Anticommutation bounds for the Kitaev model in a field on an 11-site fragment of the honeycomb lattice

With Pauli matrices X, Y, Z on 11 sites, H is the sum of
−2XᵢXⱼ on i–j = 3–4, 5–7, 6–8, 9–11
−2YᵢYⱼ on i–j = 1–2, 4–6, 7–9
−2ZᵢZⱼ on i–j = 1–4, 2–5, 6–7, 9–10
−Zᵢ on every site
Bound its lowest eigenvalue E₀.

Bounds, including those on the stars' eigenvalues, are rounded outwards (lower ones down, upper ones up). Percentages come from the printed bounds.

The 22 terms alone give E₀ ≥ −11×2 − 11×1 = −33. If strings P anticommute in pairs, (Σ cP)² = Σ c². Split H into such groups, and add up their minima:
  −2X₃X₄ − 2Y₄Y₆ − 2Z₁Z₄ ≥ −√12
  −2X₅X₇ − 2Z₂Z₅ ≥ −√8
  −2X₆X₈ − 2Z₆Z₇ ≥ −√8
  −2X₉X₁₁ − 2Y₇Y₉ − 2Z₉Z₁₀ ≥ −√12
  −2Y₁Y₂ − Z₁ ≥ −√5
  the 10 terms left, one by one, ≥ −10
So E₀ ≥ −2×√12 − 2×√8 − √5 − 10×1 ≥ −24.822.

Halving some terms between two groups does better:
  −X₃X₄ − Y₄Y₆ − 2Z₁Z₄ ≥ −√6
  −X₃X₄ − Y₄Y₆ − Z₄ ≥ −√3
  −X₅X₇ − Y₇Y₉ − 2Z₆Z₇ ≥ −√6
  −X₅X₇ − Z₇ ≥ −√2
  −X₆X₈ − Z₆ ≥ −√2
  −X₆X₈ − Z₈ ≥ −√2
  −X₉X₁₁ − Y₇Y₉ − 2Z₉Z₁₀ ≥ −√6
  −X₉X₁₁ − Z₉ ≥ −√2
  −Y₁Y₂ − 2Z₂Z₅ ≥ −√5
  −Y₁Y₂ − Z₁ ≥ −√2
  the 5 terms left, one by one, ≥ −5
So E₀ ≥ −3×√6 − √3 − 5×√2 − √5 − 5×1 ≥ −23.388.

Or split H into stars, each with the field on a site and half of each of its bonds. Their lowest eigenvalues are at least −2.237 for {1,2,5}, −1.415 for {3,8,11}, −2.45 for {4,6,7,9} and −2 for {10}, so E₀ ≥ −22.756.

From above, take a stabilizer state with Z₁ = Z₂ = Z₃ = Z₄ = Z₅ = Z₆ = Z₇ = Z₈ = Z₉ = Z₁₀ = Z₁₁ = +1. Then Z₁Z₄ = Z₁·Z₄ = +1, Z₂Z₅ = Z₂·Z₅ = +1, Z₆Z₇ = Z₆·Z₇ = +1 and Z₉Z₁₀ = Z₉·Z₁₀ = +1. The other 7 terms average 0, as each anticommutes with one of these (X₃X₄ with Z₃, X₅X₇ with Z₅, X₆X₈ with Z₆, X₉X₁₁ with Z₉, Y₁Y₂ with Z₁, Y₄Y₆ with Z₄, Y₇Y₉ with Z₇). So E₀ ≤ −4×2 − 11×1 = −19.

A Lanczos vector on 2048 states certifies E₀ ≤ −21.70246. Relative to that upper bound, the groups are 7.8% off, the stars 4.9% and the stabilizer state 12%. A moment bound minimizes ⟨H⟩ requiring only ⟨O†O⟩ ≥ 0, for O in the span of 1 and:
  the 33 single Paulis (92 moments after symmetry): E₀ ≥ −24.530, 13% off
  the 22 terms, knowing only which anticommute (Lovász): E₀ ≥ −22.289, 2.7% off
  the terms, with their true products (212 moments): E₀ ≥ −21.910, 0.96% off
  + all strings on a site or bond (666 moments, 0.3 s): E₀ ≥ −21.713, 0.049% off
  + products of touching terms (856 moments, 0.5 s): E₀ ≥ −21.7036, 0.0053% off
  + products of any two terms (4579 moments, 31 s): E₀ ≥ −21.70247, <0.001% off

Uncertified means of each type of term:
term | Lovász | last relaxation | a ground state
XX | 0.467 | 0.413 | 0.413
YY | 0.385 | 0.310 | 0.310
ZZ | 0.837 | 0.828 | 0.828
Z | 0.868 | 0.902 | 0.902